The third gap of the optical superlattice 1.5 cos 2x − 1.5 cos 6x + 1.5 cos 10x

An atom on the infinite line has H = −d²/dx² + V with V = 1.5 cos 2x − 1.5 cos 6x + 1.5 cos 10x, of period π, in recoil units. Bound the gap between bands 3 and 4.

Bounds are rounded outwards (lower ones down, upper ones up). Percentages, and bounds on the gap for this V, come from the printed numbers.

V is even, so by Floquet theory gap n lies between the levels aₙ and bₙ that grow out of cos nx and sin nx. Here they are a₃ and b₃, of antiperiod π. Subdividing the period proves V ≥ v = −3.35, against −4.5 from the amplitudes alone.

a₃ is the second level among cos x, cos 3x, cos 5x, …, where
V cos x = 0.75 cos x + 0.75 cos 3x − 0.75 cos 5x − 0.75 cos 7x + 0.75 cos 9x + 0.75 cos 11x
V cos 3x = 0.75 cos x − 0.75 cos 3x + 0.75 cos 5x + 0.75 cos 7x − 0.75 cos 9x + 0.75 cos 13x
V cos 5x = −0.75 cos x + 0.75 cos 3x + 0.75 cos 5x + 0.75 cos 7x − 0.75 cos 11x + 0.75 cos 15x
Twice the mean of f(H − E)g, for f and g up to cos 5x, is the matrix

  [1.75 − E, 0.75, −0.75]
  [0.75, 8.25 − E, 0.75]
  [−0.75, 0.75, 25.75 − E]

At E = 8.311 its pivots in Gaussian elimination (exact in sign) are −6.56, 0.0247 and −0.315. As two are negative, min–max gives a₃ < 8.311. On the omitted waves H − E ≥ q² + v − E, where q ≥ 7 is the wave number. So the Schur complement is at least the matrix minus Σ uuᵀ/(q² + v − E), with u each wave's column of couplings. For the lower bound take E = 8.29:

omitted | u | denominator
cos 7x | (−0.75, 0.75, 0.75) | 49 − 3.35 − 8.29 = 37.36
cos 9x | (0.75, −0.75, 0) | 81 − 3.35 − 8.29 = 69.36
cos 11x | (0.75, 0, −0.75) | 121 − 3.35 − 8.29 = 109.36
cos 13x | (0, 0.75, 0) | 169 − 3.35 − 8.29 = 157.36
cos 15x | (0, 0, 0.75) | 225 − 3.35 − 8.29 = 213.36

The entries that change are
(1, 1): −6.54 − 0.5625/37.36 − 0.5625/69.36 − 0.5625/109.36 ≈ −6.568310
(1, 2): 0.75 + 0.5625/37.36 + 0.5625/69.36 ≈ 0.773166
(1, 3): −0.75 + 0.5625/37.36 + 0.5625/109.36 ≈ −0.729800
(2, 2): −0.04 − 0.5625/37.36 − 0.5625/69.36 − 0.5625/157.36 ≈ −0.066741
(2, 3): 0.75 − 0.5625/37.36 ≈ 0.734944
(3, 3): 17.46 − 0.5625/37.36 − 0.5625/109.36 − 0.5625/213.36 ≈ 17.437164

The pivots become −6.57, 0.0243 and 0.161. As only one is negative, a₃ ≥ 8.29.

b₃ is the second level among sin x, sin 3x, sin 5x, …, where
V sin x = −0.75 sin x + 0.75 sin 3x + 0.75 sin 5x − 0.75 sin 7x − 0.75 sin 9x + 0.75 sin 11x
V sin 3x = 0.75 sin x + 0.75 sin 3x + 0.75 sin 5x − 0.75 sin 7x − 0.75 sin 9x + 0.75 sin 13x
V sin 5x = 0.75 sin x + 0.75 sin 3x − 0.75 sin 5x + 0.75 sin 7x − 0.75 sin 11x + 0.75 sin 15x
Up to sin 5x the matrix is

  [0.25 − E, 0.75, 0.75]
  [0.75, 9.75 − E, 0.75]
  [0.75, 0.75, 24.25 − E]

At E = 9.765 its pivots are −9.52, 0.0441 and −0.295. As two are negative, b₃ < 9.765. For the lower bound take E = 9.731:

omitted | u | denominator
sin 7x | (−0.75, −0.75, 0.75) | 49 − 3.35 − 9.731 = 35.919
sin 9x | (−0.75, −0.75, 0) | 81 − 3.35 − 9.731 = 67.919
sin 11x | (0.75, 0, −0.75) | 121 − 3.35 − 9.731 = 107.919
sin 13x | (0, 0.75, 0) | 169 − 3.35 − 9.731 = 155.919
sin 15x | (0, 0, 0.75) | 225 − 3.35 − 9.731 = 211.919

The entries that change are
(1, 1): −9.481 − 0.5625/35.919 − 0.5625/67.919 − 0.5625/107.919 ≈ −9.510154
(1, 2): 0.75 − 0.5625/35.919 − 0.5625/67.919 ≈ 0.726058
(1, 3): 0.75 + 0.5625/35.919 + 0.5625/107.919 ≈ 0.770872
(2, 2): 0.019 − 0.5625/35.919 − 0.5625/67.919 − 0.5625/155.919 ≈ −0.008550
(2, 3): 0.75 + 0.5625/35.919 ≈ 0.765660
(3, 3): 14.519 − 0.5625/35.919 − 0.5625/107.919 − 0.5625/211.919 ≈ 14.495473

The pivots become −9.51, 0.0469 and 0.0571. As only one is negative, b₃ ≥ 9.731.

So 1.42 ≤ b₃ − a₃ ≤ 1.475. With other numbers of waves in each sector:

waves | a₃ | b₃ | uncertainty/gap | time
2 | [8.281, 8.336] | [9.723, 9.809] | 9.8% | 8 ms
3 | [8.290, 8.311] | [9.731, 9.765] | 3.8% | 4 ms
4 | [8.290, 8.301] | [9.733, 9.746] | 1.7% | 2 ms
5 | [8.2910, 8.2949] | [9.7337, 9.7374] | 0.53% | 2 ms
6 | [8.2910, 8.2947] | [9.7338, 9.7373] | 0.50% | 5 ms
7 | [8.2911126, 8.2911203] | [9.733877, 9.733893] | 0.0016% | 22 ms
8 | [8.29111280, 8.29111357] | [9.7338779, 9.7338794] | 0.00016% | 2 ms

The gap therefore lies in [1.44276433, 1.44276660]. Against b₃ ≈ 9.73388, the upper bound from three waves, 9.76412, is 0.03024 too high and the lower one, 9.73118, is 0.00270 too low. Using the smallest denominator throughout would leave it 0.02324 too low. Aronszajn's projection of V − v on the same waves leaves it 0.00194 too low.

Perturbatively, a₃ − b₃ is about twice the amplitude for scattering from wave number −3 to 3. Keeping only forward steps:
−3 → −1 → 1 → 3: 0.75×0.75×0.75/(8×8) ≈ 0.00659
−3 → 3: −0.75
Twice their sum is about −1.49, which is 1.03 times the true value.

Changing one amplitude:

amplitude of cos 10x | a₃ − b₃
−1.5 | [−1.47, −1.46]
0 | [−1.46, −1.45]
0.75 | [−1.45, −1.44]
1.5 | [−1.45, −1.44]
3 | [−1.43, −1.42]
4.5 | [−1.42, −1.41]